Zero-point energy of ²⁰⁸Pb³¹P from local energies

The ²Π state of ²⁰⁸Pb³¹P, not rotating and with electron spin ignored, is modelled in cm⁻¹ on the whole line by

H = −1.226 d²/dx² + V, V = 25860y² + 600y³ + 500y⁴, y = 1 − e⁻ˣ < 1.

Here x = 1.4(r − 2.442) for a bond length r in Å, and the reduced mass 26.959 u gives the kinetic coefficient K = 1.226. V was fitted to CCSD(T)/def2-TZVPP energies from 2.21 to 2.75 Å (rms error 5 cm⁻¹ about its unrounded minimum) and made to keep a single well outside that range; the rounded numbers define H.

Enclose the lowest eigenvalue E₀, and test the spectroscopic formulas for ²⁰⁸Pb³¹P against it. All claims are about this model, not about experiment.

Bounds, including any figure marked "at least", are rounded outwards (lower ones down, upper ones up). Slacks and percentages come from the printed numbers.

Expanding, V = 25860(x² − 0.9768x³ + 0.5679x⁴ + …). Perturbation theory then gives levels Y₀₀ + ωₑ(v + ½) − ωₑxₑ(v + ½)², with ωₑ = 2√(1.226·25860) = 356.1143637, ωₑxₑ = 1.1490124 and Dunham's constant Y₀₀ = 0.0051892.

A Morse curve D(y − η)² has levels (2v + 1)√(KD)(1 − η) − K(v + ½)². With D = 25685.4 and η = −6.4×10⁻⁵, V minus that curve is about −0.0001052 − 3.288y + 174.6y² + 600y³ + 500y⁴, which is at least −0.016 (lowest at y = 0.009). So

E₀ ≥ √(1.226·25685.4)·1.000064 − 1.226/4 − 0.016 ≥ 177.14.

For A = d/dx + W(y), H = K A†A + U with U = V − KW² + K(1 − y)dW/dy, so E₀ ≥ min U. A linear W repeats the Morse comparison. A term wy² in W would cancel the 600y³ at w ≈ 1.68, and keeps U bounded below for |w| < √(500/1.226) = 20.2. Take

W = −0.4884 + 145.238y + 1.685y²,
U ≈ 177.7693 + 0.0005865y − 3.452y² − 0.06823y³ + 496.5y⁴.

U has minima 177.7633 at y = −0.059 and 177.7634 at y = 0.059, so E₀ ≥ 177.763. That removes 98% of the Morse bound's slack. It is still 0.012 under the best upper bound below, 177.7750795. In an uncertified grid solution the discarded K⟨A†A⟩ accounts for under 10⁻⁵ cm⁻¹, and the rest is the mean of U above the bound.

From above, take φ = exp(−144.82x − 145.3e⁻ˣ). Integrating by parts, 290.6⟨yⁿ⁺¹⟩ = (0.96 − n)⟨yⁿ⟩ + n⟨yⁿ⁻¹⟩, so ⟨y⟩ = 0.003304, ⟨y²⟩ = 0.00344070151, ⟨y³⟩ = 1.0422×10⁻⁵ and ⟨y⁴⟩ = 3.54468×10⁻⁵. The kinetic energy is 1.226·144.82/2, and

E₀ ≤ ⟨H⟩ ≈ 88.7746600 + 88.9765411 + 0.0062533 + 0.0177234, at most 177.775178.

The local energy Hφ/φ ≈ 177.855 − 7.126y − 23.42y² + 600y³ + 500y⁴ has variance σ² = 0.097028. Also V ≥ 25690(y + 0.0002)² − 1, which puts E₁ above 528.7. Temple's inequality, E₀ ≥ ⟨H⟩ − σ²/(E₁ − ⟨H⟩), then lowers ⟨H⟩ by 0.097028/(528.7 − 177.775178) ≈ 0.0002765, to E₀ ≥ 177.774901.

Now multiply φ by a polynomial F(y). Any positive ψ gives Barta's bound E₀ ≥ min Hψ/ψ, which is the factorization with W = −ψ′/ψ; a linear program chooses F for it. Temple's bound uses the F of lowest energy (Ritz's). Each slack is the distance below 177.7750795, relative to the anharmonic shift |E₀ − ωₑ/2| = 0.282.

degree ≤ | Barta | slack | Temple | slack | Ritz (upper) | time
0 | 55.56 | 43300% | 177.774901 | 0.063% | 177.775178 | 200 ms
2 | 177.36 | 147% | 177.77492 | 0.057% | 177.775155 | 300 ms
4 | 177.749 | 9.2% | 177.7750793 | 7.1×10⁻⁵% | 177.7750796 | 500 ms
6 | 177.77444 | 0.23% | 177.7750794 | 3.5×10⁻⁵% | 177.7750795 | 700 ms
8 | 177.775069 | 0.0037% | 177.7750794 | 3.5×10⁻⁵% | 177.7750795 | 1.5 s

Barta's certificate for degree ≤ 6 is F = 1 + 0.008471y + 0.03315y² − 0.5364y³ − 0.76y⁴ − 0.55y⁵ + 0.81y⁶. Its local energy dips to 177.774441 at y = −0.116, 177.774443 at y = −0.008 and 177.774453 at y = 0.090, while φ has an rms width of 0.059 in y. Sturm's theorem shows that neither F nor (H − 177.77444)(Fφ)/φ has a root with y ≤ 1.

Barta's bound passes Temple's for φ alone at degree 8. For ²⁰⁸Pb³¹P the best enclosure is 177.7750794 ≤ E₀ ≤ 177.7750795 cm⁻¹. Hence ωₑ/2 = 178.057 is too high by at least 0.28, ωₑ/2 − ωₑxₑ/4 = 177.76993 is too low by at least 0.0051 and ωₑ/2 − ωₑxₑ/4 + Y₀₀ = 177.7751180 is too high by at least 3.8×10⁻⁵.

Gaps and ratios use the printed bounds unless stated. Intermediate decimals and uncertified values are each rounded from full precision, but the tested formulas use the printed constants. The final lower bound is the table's at degree 6, and the worked certificates are lower rungs.